Bosons with three-body repulsion on the plane of coupled ladders at filling 1

Each site of the infinite plane of coupled ladders (a square lattice whose horizontal bonds are, column by column, rungs and links) holds any number of bosons, n = b†b. A site has 2 leg bonds, 1 rung bond and 1 link bond.
H = −Σ_leg K_ij − ½ Σ_rung K_ij − ½ Σ_link K_ij + Σ u_i, with K_ij = b_i†b_j + h.c. and u = −(1/3)n(n − 1) + (2/3)n(n − 1)(n − 2).
Bound e, the lowest energy per site at mean density ⟨n⟩ = 1.

Bounds and percentage ranges are rounded outwards (lower ends down, upper ends up). Gaps and other percentages come from the printed numbers.

Anderson's bound writes H as a sum of overlapping cluster Hamiltonians h, each at least its lowest level. A chemical potential handles the density: replacing u by v = u + 3n shifts e by 3. Each h conserves N = Σ n, so small N can be diagonalized (levels at or near the minimum are rounded down, to certified floors). For the tail of large N, h is bounded by a sum of one-site floors, since ±K_ij ≤ n_i + n_j.
A leg bond has h = −K₁₂ + (1/3)(v₁ + v₂). On |1, 1⟩, |2, 0⟩ (symmetrized) it is [2, −2; −2, 16/9]. For N = 0…4 the lowest levels are 0, 0, −0.1142, −0.033, 0.372. For whole n the floor is (2/9)n³ − (7/9)n² + (5/9)n ≥ n − 7/3 on each end, so h ≥ N − 14/3, which is at least 0.3333 from N = 5 on.
A rung bond has 1/2 times the h of a leg bond.
A link bond has 1/2 times the h of a leg bond.
So e ≥ −3 − 0.1142 + 1/2 × (−0.0571) + 1/2 × (−0.0571) ≥ −3.172.

For the star of bonds around a site, let h be 0.54u + 1.41n at the centre, plus the mean of 0.3u + 0.95n − K over its 2 leg neighbours, plus 0.08u + 0.24n − 0.25K for its rung neighbour, plus 0.08u + 0.24n − 0.25K for its link neighbour. For N = 0…8 the lowest levels are 0, −0.033, −0.098, −0.157, −0.191, −0.1929, −0.159, −0.082, 0.045, and none is below 0.234 from there to N = 13. For whole n the floor is 0.36n³ − 1.26n² + 0.81n ≥ 0.6n − 1.74 on the centre, 0.1n³ − 0.35n² + 0.225n ≥ 0.6n − 1.575 on each of 2 tips, (4/75)n³ − (14/75)n² + (37/300)n ≥ 0.6n − 1.67 on one tip and (4/75)n³ − (14/75)n² + (37/300)n ≥ 0.6n − 1.67 on one tip, so h ≥ 0.6N − 8.23, which is at least 0.17 from N = 14 on. The stars add up to H with u replaced by u + 2.84n, so e ≥ −2.84 − 0.1929 ≥ −3.033.

Trial states bound e from above. The best Gutzwiller product of one-site states that was found has probabilities P(0), P(1), … ≈ 0.326, 0.398, 0.229, 0.045, 0.002, <0.001, … with |⟨b⟩| = 0.98. From its unrounded amplitudes, on-site energy −0.031 and hopping −2.905 give e ≤ −2.936. Products of clusters of 2 sites, holding 1/2 of the leg bonds, give −2.943. Those of 4 sites, holding 3/4 of the leg bonds, give −2.948.

In the table, a cluster's bonds first have equal weights within a class, each with its share of its ends. Then each u, n and bond gets its own weight. The chemical potential is optimized for every entry. Sectors up to the listed N are certified one by one, on symmetric states, which hold the lowest level by Perron–Frobenius. Gaps from the reweighted bounds to −2.948 are relative to T = 2.91, the size of the hopping energy in the cluster product.
clusters | sites | N ≤ | states in the largest sector | e ≥ (equal) | e ≥ (reweighted) | gap | seconds
bonds | 2, 2, 2 | 24 | 13 | −3.172 | −3.172 | 7.7% | 0.2
4-rings | 4, 4 | 10 | 76 | −3.059 | −3.059 | 3.8% | 0.1
stars | 5 | 13 | 1344 | −3.034 | −3.033 | 2.9% | 0.5
two 4-rings on one bond | 6, 6, 6 | 15 | 7752 | −3.025 | −3.021 | 2.5% | 3

Once averaged over the lattice's symmetries, a state has the same ⟨n⟩, ⟨u⟩ and ⟨K⟩ throughout each class, and reweighting exploits that. The optimum of the equally weighted two 4-rings on one bond has these uncertified averages (leaving out a cluster whose bonds' best weights are nearly 0, where any missing share lies):
part | averages | its best share of the class's u or K
α: 4 sites of degree 2 | ⟨n⟩ = 1.00, ⟨u⟩ = −0.078 | 0.18
β: 2 sites of degree 3 | ⟨n⟩ = 1.00, ⟨u⟩ = −0.072 | 0.31
4 leg bonds α–β | ⟨K⟩ = 1.97 | 0.50
2 rung bonds α–α | ⟨K⟩ = 1.96 | 0.23
1 rung bond β–β | ⟨K⟩ = 1.95 | 0.75
γ: 4 sites of degree 2 | ⟨n⟩ = 1.00, ⟨u⟩ = −0.078 | 0.19
δ: 2 sites of degree 3 | ⟨n⟩ = 1.00, ⟨u⟩ = −0.072 | 0.31
4 leg bonds γ–δ | ⟨K⟩ = 1.97 | 0.50
2 link bonds γ–γ | ⟨K⟩ = 1.96 | 0.23
1 link bond δ–δ | ⟨K⟩ = 1.95 | 0.75
After reweighting, ⟨u⟩ = −0.073 on sites, ⟨K⟩ = 1.97 on leg bonds, ⟨K⟩ = 1.96 on rung bonds and ⟨K⟩ = 1.96 on link bonds. Leaving the weights of n, of u or of the bonds unoptimized gives −3.024, −3.024 or −3.024. With all weights free, also making equivalent sites agree on every P(n) up to n = 4 adds nothing visible. Thus −3.021 ≤ e ≤ −2.948, and the Gutzwiller bound is too high by 0.41% to 3.0% of T.

With the hopping scaled by s, using reweighted stars:
s | e ≥ | Gutzwiller e ≤ | its largest |⟨b⟩|
1/4 | −0.852 | −0.811 | 0.94
1/2 | −1.566 | −1.501 | 0.97
3/4 | −2.297 | −2.213 | 0.98
5/4 | −3.774 | −3.665 | 0.99
3/2 | −4.516 | −4.398 | 0.99
2 | −6.005 | −5.871 | 0.99
As e is concave in s, the true hopping energy at s = 1 is at least (−6.005 + 2.948)/1 = −3.057 and at most (−2.948 + 0.852)/0.75 < −2.794.